Ground-state bootstrap of an anharmonic well in a magnetic field

A spinless particle of unit mass and charge moves in ℝ², with ħ = 1, in a uniform field B = 0.5 across the plane. H = ½(p − A)² + V, with A = ½B(−y, x) and
  V = 0.25(x² + y²) − 0.5(x² + y²)² − 0.5x²y² + 0.25(x² + y²)³.
Bound the ground energy E₀ on both sides.

Bounds, including those on V and trial energies, are rounded outwards (lower ones down, upper ones up). Widths and growth factors come from the printed numbers, and keep two significant digits.

Expanded,
  H = 0.5p_x² + 0.5p_y² − 0.25xp_y + 0.25yp_x + 0.25x⁶ + 0.75x⁴y² + 0.75x²y⁴ + 0.25y⁶ − 0.5x⁴ − 1.5x²y² − 0.5y⁴ + 0.28125x² + 0.28125y².
Means are averaged over the symmetries (x, y) → (−x, −y); y → −y with complex conjugation; (x, y) → (y, −x). The equations of motion are
  i[H, x] = p_x + 0.25y
  i[H, y] = p_y − 0.25x
  i[H, p_x] = 0.25p_y − 1.5x⁵ − 3x³y² − 1.5xy⁴ + 2x³ + 3xy² − 0.5625x
  i[H, p_y] = −0.25p_x − 1.5x⁴y − 3x²y³ − 1.5y⁵ + 3x²y + 2y³ − 0.5625y
and stationarity gives
  O = xp_x: (16⟨p_x²⟩ + 4⟨xp_y⟩ + 4⟨yp_x⟩ − 24⟨x⁶⟩ − 48⟨x⁴y²⟩ − 24⟨x²y⁴⟩ + 32⟨x⁴⟩ + 48⟨x²y²⟩ − 9⟨x²⟩)/16 = 0
  O = yp_y: (16⟨p_y²⟩ − 4⟨xp_y⟩ − 4⟨yp_x⟩ − 24⟨x⁴y²⟩ − 48⟨x²y⁴⟩ − 24⟨y⁶⟩ + 48⟨x²y²⟩ + 32⟨y⁴⟩ − 9⟨y²⟩)/16 = 0
No operator lowers the ground energy, so ⟨O†[H, O]⟩ ≥ 0:
  O = x − iy: −⟨xp_y⟩ + ⟨yp_x⟩ + 0.25⟨x²⟩ + 0.25⟨y²⟩ + 1 ≥ 0
  O = p_x + ip_y: (−4⟨p_x²⟩ − 4⟨p_y²⟩ + 24⟨x⁵p_y⟩ − 24⟨x⁴yp_x⟩ + 48⟨x³y²p_y⟩ − 48⟨x²y³p_x⟩ + 24⟨xy⁴p_y⟩ − 24⟨y⁵p_x⟩ − 32⟨x³p_y⟩ + 48⟨x²yp_x⟩ − 48⟨xy²p_y⟩ + 32⟨y³p_x⟩ + 9⟨xp_y⟩ − 9⟨yp_x⟩ + 72⟨x⁴⟩ + 144⟨x²y²⟩ + 72⟨y⁴⟩ − 72⟨x²⟩ − 72⟨y²⟩ + 9)/16 ≥ 0
  O = p_x − ip_y: (4⟨p_x²⟩ + 4⟨p_y²⟩ − 24⟨x⁵p_y⟩ + 24⟨x⁴yp_x⟩ − 48⟨x³y²p_y⟩ + 48⟨x²y³p_x⟩ − 24⟨xy⁴p_y⟩ + 24⟨y⁵p_x⟩ + 32⟨x³p_y⟩ − 48⟨x²yp_x⟩ + 48⟨xy²p_y⟩ − 32⟨y³p_x⟩ − 9⟨xp_y⟩ + 9⟨yp_x⟩ + 72⟨x⁴⟩ + 144⟨x²y²⟩ + 72⟨y⁴⟩ − 72⟨x²⟩ − 72⟨y²⟩ + 9)/16 ≥ 0
  O = p_x − ix: (−32⟨p_x²⟩ + 8⟨xp_y⟩ − 8⟨yp_x⟩ − 48⟨x⁶⟩ − 96⟨x⁴y²⟩ − 48⟨x²y⁴⟩ + 184⟨x⁴⟩ + 240⟨x²y²⟩ + 24⟨y⁴⟩ − 114⟨x²⟩ − 48⟨y²⟩ + 25)/32 ≥ 0
  O = p_y − iy: (−32⟨p_y²⟩ + 8⟨xp_y⟩ − 8⟨yp_x⟩ − 48⟨x⁴y²⟩ − 96⟨x²y⁴⟩ − 48⟨y⁶⟩ + 24⟨x⁴⟩ + 240⟨x²y²⟩ + 184⟨y⁴⟩ − 48⟨x²⟩ − 114⟨y²⟩ + 25)/32 ≥ 0
Products of x and p are Weyl-ordered.

The lowest Landau level and V ≥ −0.19, which a sum of squares proves, give E₀ ≥ 0.06. With mixed moments, H equals 0.564 + v†Gv, where the positive pivots of G's Gaussian elimination show that it is a sum of squares:
  v = (p_y, ip_x, iy³, ix²y, x³, iy, x), G = [0.5, −0.102, −0.252, −0.176, 0, −0.183, −0.125; −0.102, 0.5, 0, 0, 0.102, 0.125, 0.381; −0.252, 0, 0.25, 0.375, −0.0111, −0.25, 0.025; −0.176, 0, 0.375, 0.75, −0.008, −0.75, 0.018; 0, 0.102, −0.0111, −0.008, 0.25, 0.019, −0.25; −0.183, 0.125, −0.25, −0.75, 0.019, 1.03725, 0.11; −0.125, 0.381, 0.025, 0.018, −0.25, 0.11, 0.76325], pivots ≈ 0.50, 0.48, 0.12, 0.0063, 0.23, 0.0020, 0.0036
So E₀ ≥ 0.564.

By themselves, squares O†O with O above weight 3 add nothing, since their leading terms can't cancel. They count in the rows that impose both ⟨O†O⟩ ≥ 0 and ⟨O†[H, O]⟩ ≥ 0. The weights are 1 for x and y and 3 for each momentum. The table has the least and greatest ⟨H⟩ that the constraints allow, for all O up to a weight, from exactly checked semidefinite duals. The width between them is relative to E₀ − min V ≈ 0.968.

constraints | free moments | lower | upper | width | seconds
squares only | 9 | 0.620 | none | — | 0.02
both, weight 3 | 11 | 0.620 | 1.412 | 0.82 | 0.06
both, weight 4 | 18 | 0.706 | 0.900 | 0.20 | 0.1
both, weight 5 | 28 | 0.7734 | 0.798 | 0.025 | 0.2
both, weight 6 | 37 | 0.77808 | 0.7798 | 0.0018 | 0.7
both, weight 7 | 52 | 0.77843218 | 0.7784355 | 3.4×10⁻⁶ | 2
both, weight 8 | 67 | 0.778432985 | 0.778433036 | 5.3×10⁻⁸ | 6

A trial state with 46 oscillator states a mode gives E₀ ≤ 0.778433004. With constraints left out at weight 6, each bound's distance from the opposite end of the best interval, [0.778432985, 0.778433004], grows by the factor in brackets:

restriction | lower | upper
momenta appear in no product | 0.753 (×72) | 1.378 (×440)
no product of two momenta | 0.77786 (×1.6) | 0.7803 (×1.4)
no O above weight 3 mixes variables | 0.756 (×64) | 0.909 (×96)
⟨O†[H, O]⟩ ≥ 0 only to weight 5, stationarity kept | 0.7735 (×14) | 0.7829 (×3.3)
⟨O†O⟩ only to weight 5 | 0.77763 (×2.3) | 0.7852 (×5.0)

With ⟨H⟩ at most the trial state's energy, the constraints bound other means, beside uncertified values.

mean of | certified at weight 6 | an optimum with squares only
L = xp_y − yp_x | [0.00005, 0.00079] | 0.0027
x² + y² | [0.8532, 0.8549] | 0.89
(x² + y²)² | [1.2473, 1.2503] | 1.59

The trial states (x + iy)ᵐ exp(−(x² + y²)/4v) have energies
  m = 0: 0.25/v + 0.5625v − 4.5v² + 12v³ ≤ 0.874 at v = 0.36
  m = 1: 0.5/v − 0.25 + 1.125v − 13.5v² + 48v³ ≤ 1.836 at v = 0.3
At B = 0, weight 6 and a trial state put the ground energy in [0.75126, 0.75163], so the diamagnetic shift is in [0.026802, 0.027174]. In other fields, at weight 6:

B | E₀ | ⟨xp_y − yp_x⟩
0.25 | [0.7580, 0.7597] | [−0.0005, 0.0010]
0.75 | [0.8111, 0.8128] | [0.00006, 0.0015]
1 | [0.8566, 0.8581] | [0.0003, 0.0018]